Laser alignment of 2-cyanofuran at 20 GW/cm²

Treat 2-cyanofuran (SMILES N#Cc1ccco1) as a rigid rotor with polarizabilities 14.83, 8.87 and 5.85 Å³ along its principal axes of inertia a, b and c (B3LYP/def2-SVPD), in a linearly polarized, nonresonant laser. With no angular momentum about the polarization, a state is a function of the polarization's direction n = (x, y, z) in that frame. In GHz, with L = −i n×∇ on the unit sphere, rounded rotational constants, a coupling of 0.3163 per Å³·GW/cm² and an isotropic shift dropped,

H = 9.22 L_x² + 2.02 L_y² + 1.66 L_z² − 56.8x² − 19.1y².

Ignoring nuclear spin, bound the ground level E, the distance δ to the lowest level that is odd under n → −n, and the alignment ⟨x²⟩. All claims are about this model, not about experiment.

Bounds, including derived ones, are rounded outwards (lower ones down, upper ones up). Percentages come from the printed numbers.

Write X = x², Y = y² and Z = z², so that X + Y + Z = 1. Since ‖(iL_x − w·yz)ψ‖² ≥ 0, L_x² ≥ w(Z − Y) − w²YZ for any real w, and cyclically for the other axes. The choices w = (−0.35, 4.64, −4.29) give

9.22 L_x² ≥ −3.227(Z − Y) − 1.12945YZ,
2.02 L_y² ≥ 9.3728(X − Z) − 43.489792ZX,
1.66 L_z² ≥ −7.1214(Y − X) − 30.550806XY,

so H ≥ U ≈ −40.306X − 22.994Y − 12.6Z − 1.129YZ − 43.49ZX − 30.551XY. A quadratic on a triangle is lowest at a corner, or at a stationary point of an edge or of the inside. The corners give −40.306, −22.994 and −12.600, and the stationary points −41.738 at (0.819, 0, 0.181) and −41.740 at (0.783, 0.217, 0). Hence E ≥ −41.75, where the potential alone gives −56.8.

The table shows what each square is worth, with the other w's optimized again. If the w's add to zero, U is the local energy of the exponential of a quadratic form, as in Barta's method. Slack is the distance to the best upper bound below, −40.153586791, relative to the zero-point energy 16.6.

choice | bound | slack
all three free | −41.75 | 9.6%
sum zero: (−0.35, 4.6, −4.25) | −41.75 | 9.6%
without 9.22 L_x² | −41.80 | 9.9%
without 2.02 L_y² | −47.17 | 42%
without 1.66 L_z² | −45.38 | 31%

Here the third free parameter gains almost nothing over Barta's form.

From above, |x|⁴ has ⟨x²⟩ = 9/11 and energy 3.68·16/7 − 56.8·9/11 − 19.1/11, so E ≤ −39.79, too high by 2.2% of the zero-point energy. To converge, keep the spherical harmonics of one parity up to degree J (Ritz's upper bound), and among the rest replace the potential by −56.8. That lowers H and leaves only degree J + 2 coupled, while higher degrees lie above 1.66(J + 4)(J + 5) − 56.8.

J (even, odd) | E | odd level | δ | time
0, 1 | [−54, −25] | [−47, −34] | [−22, 20] | 10 ms
2, 3 | [−42.0, −38.4] | [−40.36, −39.69] | [−2.0, 2.4] | 10 ms
4, 5 | [−40.182, −40.083] | [−40.107, −40.094] | [−0.03, 0.09] | 10 ms
6, 7 | [−40.1538, −40.1527] | [−40.104112, −40.104029] | [0.0485, 0.0498] | 20 ms
8, 9 | [−40.1535874, −40.1535823] | [−40.10410039, −40.10410011] | [0.0494819, 0.0494873] | 30 ms
10, 11 | [−40.153586805, −40.153586791] | [−40.104100361, −40.104100359] | [0.0494864, 0.0494865] | 40 ms

This passes the three squares at J = 4. Without the laser δ would be 3.68, so it is now 0.013 of that. E is concave in the coefficient 56.8 of −x², with slope −⟨x²⟩. It is at least −39.67537 at 56.2 and −40.63269 at 57.4, and at most −40.15358 midway. So (−39.67537 + 40.15358)/0.6 ≤ ⟨x²⟩ ≤ (−40.15358 + 40.63269)/0.6, and the a axis of 2-cyanofuran has 0.7970 ≤ ⟨x²⟩ ≤ 0.7986. The last Ritz state has means (0.798, 0.105, 0.098) for (X, Y, Z), uncertified.

Gaps and ratios use the printed bounds unless stated. Intermediate decimals and uncertified values are each rounded from full precision.